Bound states of a network with eight attractive vertices and two leads

The wires are AB, BE, CD, EG, FH, GH of length 1; BC, EF of length 2. Half-infinite leads start at E and H. A continuous ψ has the energy ∫ψ′² + Σαψ(vertex)², with α = −2 at A, B, C and D; α = −1 at E, F, G and H. Count the levels λ = −κ² below the continuum, and bound them.

Bounds on λ and κ are rounded outwards (lower ones down, upper ones up), and for the supersolution κ coth κℓ is rounded down and κ/sinh κℓ up. Percentages and factors come from the printed bounds, and are rounded up.

For given vertex values, named after the vertices, the least energy is approached with ψ linear on the wires and nearly constant on the leads:

−A² + B²/2 − C²/2 − D² + 3E²/2 + F²/2 + G² + H² − 2AB − BC − 2BE − 2CD − EF − 2EG − 2FH − 2GH
= −(A + B)² − (D + C)² + (1/2)(C − B)² + (B − E)² + (1/2)(E − F − 2G)² − (G + F + H)² + F² + 2H².

With three negative squares, there are exactly three negative levels.

Cutting every wire at its midpoint lowers all levels, and forcing ψ = 0 at a vertex's neighbours raises the lowest. Either way, each attractive vertex is left at the centre of a star, whose κ solves one equation.

vertex | cut star | pinned star
A, D | κ[tanh(κ/2)] = 2, κ ≤ 2.4 | κ[coth(κ)] = 2, κ ≥ 1.91
B | κ[2 tanh(κ/2) + tanh(κ)] = 2, κ ≤ 1.107 | unbound: Σ1/ℓ = 5/2 ≥ 2
C | κ[tanh(κ/2) + tanh(κ)] = 2, κ ≤ 1.362 | κ[coth(κ) + coth(2κ)] = 2, κ ≥ 0.742
E | κ[1 + 2 tanh(κ/2) + tanh(κ)] = 1, κ ≤ 0.509 | unbound: Σ1/ℓ = 5/2 ≥ 1
F | κ[tanh(κ/2) + tanh(κ)] = 1, κ ≤ 0.888 | unbound: Σ1/ℓ = 3/2 ≥ 1
G | κ[2 tanh(κ/2)] = 1, κ ≤ 1.044 | unbound: Σ1/ℓ = 2 ≥ 1
H | κ[1 + 2 tanh(κ/2)] = 1, κ ≤ 0.624 | unbound: Σ1/ℓ = 2 ≥ 1

So −5.76 ≤ λ₁ ≤ −3.64.

For given vertex values, the least energy plus κ²∫ψ² is a quadratic form. Its matrix Q has the diagonal α + κ×(leads) + Σκ coth κℓ and the off-diagonals −κ/sinh κℓ. At κ = 2.07, (κ coth κℓ, κ/sinh κℓ) is (2.136, 0.531) for ℓ = 1; (2.071, 0.066) for ℓ = 2. Rounded down and applied to (4, 1, 5, 20, 1, 1, 1, 1), Q gives

A: 0.136×4 − 0.531×1 = 0.013
B: 4.343×1 − 0.531×(4 + 1) − 0.066×5 = 1.358
C: 2.207×5 − 0.066×1 − 0.531×20 = 0.349
D: 0.136×20 − 0.531×5 = 0.065
E: 7.413×1 − 0.531×(1 + 1) − 0.066×1 = 6.285
F: 3.207×1 − 0.066×1 − 0.531×1 = 2.61
G: 3.272×1 − 0.531×(1 + 1) = 2.21
H: 5.342×1 − 0.531×(1 + 1) = 4.28

Such a positive vector with no negative row (a supersolution) makes Q positive semidefinite, so λ₁ ≥ −4.2849. In general Q has one negative pivot for each level below −κ². Take the pivots from A to H.

At κ = 2.062 they are 0.130, 2.13, 2.19, 5.4×10⁻⁵, 6.94, 3.19, 3.22, 5.14, and at 2.061 the negative one is D's −0.0011, so −4.2519 ≤ λ₁ ≤ −4.2477.
At κ = 2 they are 0.075, 0.076, 2.01, −0.077, 3.28, 3.07, 3.06, 4.95, and at 1.999 the negative ones are D's −0.095 and E's −6.4, so −4.0000 ≤ λ₂ ≤ −3.9960.
At κ = 0.722 they are −0.832, 2.16, −0.085, 9.06, 2.45, 0.922, 0.972, 0.0032, and at 0.721 the negative ones are A's −0.83, C's −0.087 and H's −0.0041, so −0.5213 ≤ λ₃ ≤ −0.5198.

Against those upper bounds, κ² of the deepest cut stars overstates the binding energies by at most 36%, 45% and a factor of 3.6, and the supersolution, with κ set just above the numerical ground state's, overstates the first by at most 0.88%.

With R the inverse of the zero-energy form's matrix, changing one α by −1/Rᵥᵥ makes that form singular, and a level passes through zero.

vertex | α | Rᵥᵥ | the count becomes
A | −2 | 1 | 4 for α < −3
B | −2 | 2 | 4 for α < −5/2
C | −2 | 4 | 4 for α < −9/4
D | −2 | 3 | 4 for α < −7/3
E | −1 | 1 | 4 for α < −2
F | −1 | 1 | 4 for α < −2
G | −1 | 1/2 | 4 for α < −3
H | −1 | 1/2 | 4 for α < −3